22 free fermions in a polyomino of 14 squares

· A B · ·
C D E F ·
G H I J K
L M N · ·

A to N are unit squares. Spinless fermions fill the lowest 22 levels λₙ of the continuum −∇² in their union, which has hard walls. Bound each level and the total energy. Which level is sin πx sin πy?

Bounds are rounded outwards (lower ones down, upper ones up). Gaps and percentages come from the printed bounds.

With area 14, the Li–Yau bound on the sum is 2π×22²/14 ≥ 217.2. Cutting the region into rectangles, and freeing each side that isn't entirely wall, lowers every level. A rectangle's levels are π² times the sum of (half-waves/length)² along x and y:

piece | size | hard on | levels/π²
AB | 2×1 | left, right, top | (1/2)² + (1/2)² = 1/2; 1 + (1/2)² = 5/4; too high: (1/2)² + (3/2)² = 5/2
CDEGHILMN | 3×3 | left, bottom | (1/6)² + (1/6)² = 1/18; (1/6)² + (1/2)² = 5/18; (1/2)² + (1/6)² = 5/18; (1/2)² + (1/2)² = 1/2; (1/6)² + (5/6)² = 13/18; (5/6)² + (1/6)² = 13/18; (1/2)² + (5/6)² = 17/18; (5/6)² + (1/2)² = 17/18; (1/6)² + (7/6)² = 25/18; (5/6)² + (5/6)² = 25/18; (7/6)² + (1/6)² = 25/18; (1/2)² + (7/6)² = 29/18; (7/6)² + (1/2)² = 29/18; (5/6)² + (7/6)² = 37/18; (7/6)² + (5/6)² = 37/18; too high: (1/6)² + (3/2)² = 41/18
FJ | 1×2 | bottom, top | 0 + (1/2)² = 1/4; 0 + 1 = 1; 1 + (1/2)² = 5/4; 1 + 1 = 2; too high: 0 + (3/2)² = 9/4
K | 1×1 | right, bottom, top | (1/2)² + 1 = 5/4; too high: (3/2)² + 1 = 13/4

Hard partitions raise every level:

piece | size | levels/π²
AB, JK | 2×1 | (1/2)² + 1 = 5/4; 1 + 1 = 2; too high: (3/2)² + 1 = 13/4
CDEGHILMN | 3×3 | (1/3)² + (1/3)² = 2/9; (1/3)² + (2/3)² = 5/9; (2/3)² + (1/3)² = 5/9; (2/3)² + (2/3)² = 8/9; (1/3)² + 1 = 10/9; 1 + (1/3)² = 10/9; (2/3)² + 1 = 13/9; 1 + (2/3)² = 13/9; (1/3)² + (4/3)² = 17/9; (4/3)² + (1/3)² = 17/9; 1 + 1 = 2; (2/3)² + (4/3)² = 20/9; (4/3)² + (2/3)² = 20/9; 1 + (4/3)² = 25/9; (4/3)² + 1 = 25/9; (1/3)² + (5/3)² = 26/9; (5/3)² + (1/3)² = 26/9; too high: (2/3)² + (5/3)² = 29/9
F | 1×1 | 1 + 1 = 2; too high: 1 + 2² = 5

Crouzeix–Raviart levels μₙ on triangles of diameter at most h give 1/λₙ ≤ 1/μₙ + (0.1893h)² (Liu). This proves λ₂₅ ≥ 28.6, which lets the Lehmann–Goerisch method turn 24 piecewise polynomial Ritz functions into lower bounds. Level by level, there are four lower bounds and two upper ones:

n | ≥ cut | ≥ enclosing 5×4 box | ≥ Liu | ≥ Lehmann | ≤ Ritz | ≤ partitioned
1 | 0.54 | 1.01 | 1.63 | 1.64509 | 1.64511 | 2.20
2 | 2.46 | 2.19 | 3.63 | 3.64513 | 3.64514 | 5.49
3 | 2.74 | 2.86 | 4.39 | 4.41491 | 4.41493 | 5.49
4 | 2.74 | 4.04 | 6.31 | 6.33571 | 6.33572 | 8.78
5 | 4.93 | 4.16 | 6.72 | 6.75111 | 6.75113 | 10.97
6 | 4.93 | 5.94 | 8.57 | 8.62685 | 8.62687 | 10.97
7 | 7.12 | 6.02 | 10.18 | 10.25668 | 10.25671 | 12.34
8 | 7.12 | 6.93 | 10.65 | 10.72478 | 10.72481 | 12.34
9 | 9.32 | 7.13 | 10.95 | 11.01778 | 11.01780 | 14.26
10 | 9.32 | 8.78 | 12.82 | 12.90998 | 12.91000 | 14.26
11 | 9.86 | 9.10 | 13.91 | 13.99165 | 13.99167 | 18.65
12 | 12.33 | 10.26 | 15.18 | 15.27595 | 15.27598 | 18.65
13 | 12.33 | 10.48 | 15.36 | 15.47159 | 15.47163 | 19.74
14 | 12.33 | 11.44 | 16.81 | 16.96887 | 16.96892 | 19.74
15 | 13.70 | 11.86 | 17.33 | 17.47065 | 17.47068 | 19.74
16 | 13.70 | 12.33 | 19.60 | 19.73920 | 19.73921 | 19.74
17 | 13.70 | 13.42 | 19.99 | 20.18764 | 20.18774 | 21.94
18 | 15.90 | 14.82 | 20.73 | 20.92203 | 20.92208 | 21.94
19 | 15.90 | 15.42 | 22.27 | 22.50749 | 22.50762 | 27.42
20 | 19.73 | 15.81 | 23.36 | 23.66462 | 23.66488 | 27.42
21 | 20.28 | 16.18 | 23.89 | 24.18273 | 24.18294 | 28.52
22 | 20.28 | 16.67 | 24.82 | 25.06538 | 25.06586 | 28.52

Below, bracketing sums the cut and partitioned columns, and the finer Liu row and the last row sum theirs. The other rows are separate runs. Rows with a polynomial degree use Lehmann–Goerisch and Ritz, on meshes that are plain or graded towards the re-entrant corners. Liu's totals are compared with the last upper bound.

method | size | total ≥ | total ≤ | gap/upper | time
bracketing | 4 and 4 pieces | 231 | 370 | 38% | –
Liu, h = 0.35 | 636 edges | 278.0 | – | 11% | 70 ms
Liu, h = 0.088 | 10608 edges | 309.1 | – | 0.86% | 1.6 s
degree 2 | 189 functions | no bound, as Ritz value 24 is 29.26 | 322.9 | – | 20 ms
degree 3 | 451 functions | 308.8 | 312.5 | 1.2% | 60 ms
degree 3, graded | 859 functions | 310.7 | 312.1 | 0.45% | 0.1 s
degree 5, graded | 3631 functions | 311.7758 | 311.7775 | 0.00055% | 0.3 s

The function sin πx sin πy vanishes on every grid line, so 2π² = 19.739… is an exact level. Only the enclosure of λ₁₆ contains it, so it is that level, and simple. It has 14 nodal domains, where Courant's theorem allows 16.